Rotating before bounding: eight Majorana fermions with six couplings

The γᵢ are Hermitian, with γᵢγⱼ + γⱼγᵢ = 2δᵢⱼ, and act on 16 states, of both fermion parities. A string is a Hermitian product such as iγ₁γ₂, and squares to 1. Enclose the lowest eigenvalue E₀ of
  (a) H = 2γ₁γ₂γ₄γ₇ − γ₁γ₂γ₅γ₈ − 2γ₁γ₄γ₅γ₈ + γ₁γ₅γ₆γ₇ − γ₂γ₃γ₅γ₆ + 2γ₄γ₅γ₇γ₈
  (b) H = γ₁γ₂γ₄γ₇ − γ₁γ₂γ₅γ₈ − γ₁γ₄γ₅γ₈ + 2γ₁γ₅γ₆γ₇ + 2γ₂γ₃γ₅γ₆ + 2γ₄γ₅γ₇γ₈
  (c) H = γ₁γ₂γ₄γ₇ − γ₁γ₂γ₅γ₈ − γ₁γ₄γ₅γ₈ + γ₁γ₅γ₆γ₇ − γ₂γ₃γ₅γ₆ + γ₄γ₅γ₇γ₈

Bounds, including intermediate ones, are rounded outwards (lower ones down, upper ones up). Percentages come from the rounded numbers as printed.

(a) A sum Σ aP of mutually anticommuting strings squares to Σ a², so it is at least −√(Σ a²). Splitting the terms into such groups,
  −γ₂γ₃γ₅γ₆ − 2γ₁γ₄γ₅γ₈ + 2γ₄γ₅γ₇γ₈ ≥ −√(1 + 4 + 4) = −3
  2γ₁γ₂γ₄γ₇ + γ₁γ₅γ₆γ₇ − γ₁γ₂γ₅γ₈ ≥ −4 (term by term)
and E₀ ≥ −7.

A unitary U = exp(iθG/2) keeps the spectrum but changes this bound, so G and θ can be chosen to improve it. A string P that anticommutes with G becomes U†PU = cP + i·sPG, where c = cos θ and s = sin θ. G = iγ₂γ₄ with c = 0.96, s = −0.28 sends
  −γ₁γ₂γ₅γ₈ → −0.96γ₁γ₂γ₅γ₈ − 0.28γ₁γ₄γ₅γ₈, −2γ₁γ₄γ₅γ₈ → −1.92γ₁γ₄γ₅γ₈ + 0.56γ₁γ₂γ₅γ₈, −γ₂γ₃γ₅γ₆ → −0.96γ₂γ₃γ₅γ₆ + 0.28γ₃γ₄γ₅γ₆, 2γ₄γ₅γ₇γ₈ → 1.92γ₄γ₅γ₇γ₈ − 0.56γ₂γ₅γ₇γ₈
and gives H′ = 2γ₁γ₂γ₄γ₇ − 0.4γ₁γ₂γ₅γ₈ − 2.2γ₁γ₄γ₅γ₈ + γ₁γ₅γ₆γ₇ − 0.96γ₂γ₃γ₅γ₆ + 0.28γ₃γ₄γ₅γ₆ + 1.92γ₄γ₅γ₇γ₈ − 0.56γ₂γ₅γ₇γ₈.

Grouping again,
  −0.96γ₂γ₃γ₅γ₆ − 2.2γ₁γ₄γ₅γ₈ + 1.92γ₄γ₅γ₇γ₈ ≥ −3.074
  0.28γ₃γ₄γ₅γ₆ + 2γ₁γ₂γ₄γ₇ ≥ −2.02
  γ₁γ₅γ₆γ₇ ≥ −1
  −0.4γ₁γ₂γ₅γ₈ − 0.56γ₂γ₅γ₇γ₈ ≥ −0.689
so E₀ ≥ −6.783.

For an upper bound, use the original H and start from the uniform mixture with γ₁γ₂γ₄γ₇ = γ₁γ₅γ₆γ₇ = γ₄γ₅γ₇γ₈ = −1. Apply U in turn for
  G = iγ₁γ₇, c₁ = 4/5, s₁ = 3/5
  G = iγ₁γ₃γ₄γ₅γ₆γ₇, c₂ = 40/41, s₂ = −9/41
Only products of the fixed strings have nonzero means in the starting state, so ⟨γ₁γ₂γ₄γ₇⟩ = −c₂ = −40/41, ⟨γ₁γ₂γ₅γ₈⟩ = c₁ = 4/5, ⟨γ₁γ₄γ₅γ₈⟩ = s₁c₂ = 24/41, ⟨γ₁γ₅γ₆γ₇⟩ = −1, ⟨γ₂γ₃γ₅γ₆⟩ = −s₂ = 9/41, ⟨γ₄γ₅γ₇γ₈⟩ = −c₁c₂ = −32/41. This gives ⟨H⟩ = 2·(−40/41) − 4/5 − 2·(24/41) − 1 − 9/41 + 2·(−32/41) = −1374/205 ≤ −6.7024.

Hence −6.783 ≤ E₀ ≤ −6.7024, a gap of 1.2% of the trial energy's depth below the spectrum's mean (at 0). Numerically (uncertified) E₀ ≈ −6.7115, so the lower bound has 89% of the slack.

(b) Grouping the terms,
  2γ₂γ₃γ₅γ₆ − γ₁γ₄γ₅γ₈ + 2γ₄γ₅γ₇γ₈ ≥ −√(4 + 1 + 4) = −3
  γ₁γ₂γ₄γ₇ + 2γ₁γ₅γ₆γ₇ − γ₁γ₂γ₅γ₈ ≥ −4 (term by term)
and E₀ ≥ −7.

G = iγ₁γ₃γ₄γ₅γ₆γ₇ with c = 0.96, s = −0.28 sends
  γ₁γ₂γ₄γ₇ → 0.96γ₁γ₂γ₄γ₇ + 0.28γ₂γ₃γ₅γ₆, −γ₁γ₄γ₅γ₈ → −0.96γ₁γ₄γ₅γ₈ + 0.28γ₃γ₆γ₇γ₈, 2γ₂γ₃γ₅γ₆ → 1.92γ₂γ₃γ₅γ₆ − 0.56γ₁γ₂γ₄γ₇, 2γ₄γ₅γ₇γ₈ → 1.92γ₄γ₅γ₇γ₈ + 0.56γ₁γ₃γ₆γ₈
and gives H′ = 0.4γ₁γ₂γ₄γ₇ + 2.2γ₂γ₃γ₅γ₆ − γ₁γ₂γ₅γ₈ − 0.96γ₁γ₄γ₅γ₈ + 0.28γ₃γ₆γ₇γ₈ + 2γ₁γ₅γ₆γ₇ + 1.92γ₄γ₅γ₇γ₈ + 0.56γ₁γ₃γ₆γ₈.

Grouping again,
  2.2γ₂γ₃γ₅γ₆ − 0.96γ₁γ₄γ₅γ₈ + 1.92γ₄γ₅γ₇γ₈ ≥ −3.074
  0.4γ₁γ₂γ₄γ₇ + 0.56γ₁γ₃γ₆γ₈ ≥ −0.689
  2γ₁γ₅γ₆γ₇ ≥ −2
  −γ₁γ₂γ₅γ₈ + 0.28γ₃γ₆γ₇γ₈ ≥ −1.039
so E₀ ≥ −6.802.

For an upper bound, use the original H and start from the uniform mixture with γ₂γ₃γ₅γ₆ = γ₁γ₅γ₆γ₇ = −1, γ₁γ₂γ₅γ₈ = 1. Apply U in turn for
  G = iγ₁γ₃γ₄γ₅γ₆γ₇, c₁ = 3/5, s₁ = −4/5
  G = iγ₂γ₄, c₂ = 24/25, s₂ = 7/25
Then ⟨γ₁γ₂γ₄γ₇⟩ = s₁ = −4/5, ⟨γ₁γ₂γ₅γ₈⟩ = c₂ = 24/25, ⟨γ₁γ₄γ₅γ₈⟩ = s₂ = 7/25, ⟨γ₁γ₅γ₆γ₇⟩ = −1, ⟨γ₂γ₃γ₅γ₆⟩ = −c₁c₂ = −72/125, ⟨γ₄γ₅γ₇γ₈⟩ = s₁c₂ = −96/125. This gives ⟨H⟩ = −4/5 − 24/25 − 7/25 + 2·(−1) + 2·(−72/125) + 2·(−96/125) = −6.728.

Hence −6.802 ≤ E₀ ≤ −6.728, a gap of 1.1% of the trial energy's depth below the spectrum's mean (at 0). Numerically E₀ ≈ −6.7417, so the lower bound has 81% of the slack.

(c) Grouping the terms,
  −γ₂γ₃γ₅γ₆ − γ₁γ₄γ₅γ₈ + γ₄γ₅γ₇γ₈ ≥ −√(1 + 1 + 1) = −√3
  γ₁γ₂γ₄γ₇ + γ₁γ₅γ₆γ₇ − γ₁γ₂γ₅γ₈ ≥ −3 (term by term)
and E₀ ≥ −3 − √3 ≥ −4.7321.

G = iγ₂γ₄ with c = 0.6, s = 0.8 sends
  −γ₁γ₂γ₅γ₈ → −0.6γ₁γ₂γ₅γ₈ + 0.8γ₁γ₄γ₅γ₈, −γ₁γ₄γ₅γ₈ → −0.6γ₁γ₄γ₅γ₈ − 0.8γ₁γ₂γ₅γ₈, −γ₂γ₃γ₅γ₆ → −0.6γ₂γ₃γ₅γ₆ − 0.8γ₃γ₄γ₅γ₆, γ₄γ₅γ₇γ₈ → 0.6γ₄γ₅γ₇γ₈ + 0.8γ₂γ₅γ₇γ₈
and gives H′ = γ₁γ₂γ₄γ₇ − 1.4γ₁γ₂γ₅γ₈ + 0.2γ₁γ₄γ₅γ₈ + γ₁γ₅γ₆γ₇ − 0.6γ₂γ₃γ₅γ₆ − 0.8γ₃γ₄γ₅γ₆ + 0.6γ₄γ₅γ₇γ₈ + 0.8γ₂γ₅γ₇γ₈.

Grouping again,
  −0.6γ₂γ₃γ₅γ₆ + γ₁γ₂γ₄γ₇ ≥ −1.167
  −0.8γ₃γ₄γ₅γ₆ − 1.4γ₁γ₂γ₅γ₈ + 0.8γ₂γ₅γ₇γ₈ ≥ −1.8
  γ₁γ₅γ₆γ₇ ≥ −1
  0.2γ₁γ₄γ₅γ₈ + 0.6γ₄γ₅γ₇γ₈ ≥ −0.633
so E₀ ≥ −4.6.

For an upper bound, use the original H and start from the uniform mixture with γ₁γ₂γ₄γ₇ = γ₁γ₅γ₆γ₇ = −1, γ₁γ₂γ₅γ₈ = 1. Apply U in turn for
  G = iγ₂γ₄, c₁ = 15/17, s₁ = 8/17
  G = iγ₁γ₃γ₄γ₅γ₆γ₇, c₂ = 12/13, s₂ = −5/13
Then ⟨γ₁γ₂γ₄γ₇⟩ = −c₂ = −12/13, ⟨γ₁γ₂γ₅γ₈⟩ = c₁ = 15/17, ⟨γ₁γ₄γ₅γ₈⟩ = s₁c₂ = 96/221, ⟨γ₁γ₅γ₆γ₇⟩ = −1, ⟨γ₂γ₃γ₅γ₆⟩ = −s₂ = 5/13, ⟨γ₄γ₅γ₇γ₈⟩ = −c₁c₂ = −180/221. This gives ⟨H⟩ = −12/13 − 15/17 − 96/221 − 1 − 5/13 − 180/221 = −981/221 ≤ −4.4389.

Hence −4.6 ≤ E₀ ≤ −4.4389, a gap of 3.6% of the trial energy's depth below the spectrum's mean (at 0). Numerically E₀ ≈ −4.4495, so the lower bound has 93% of the slack.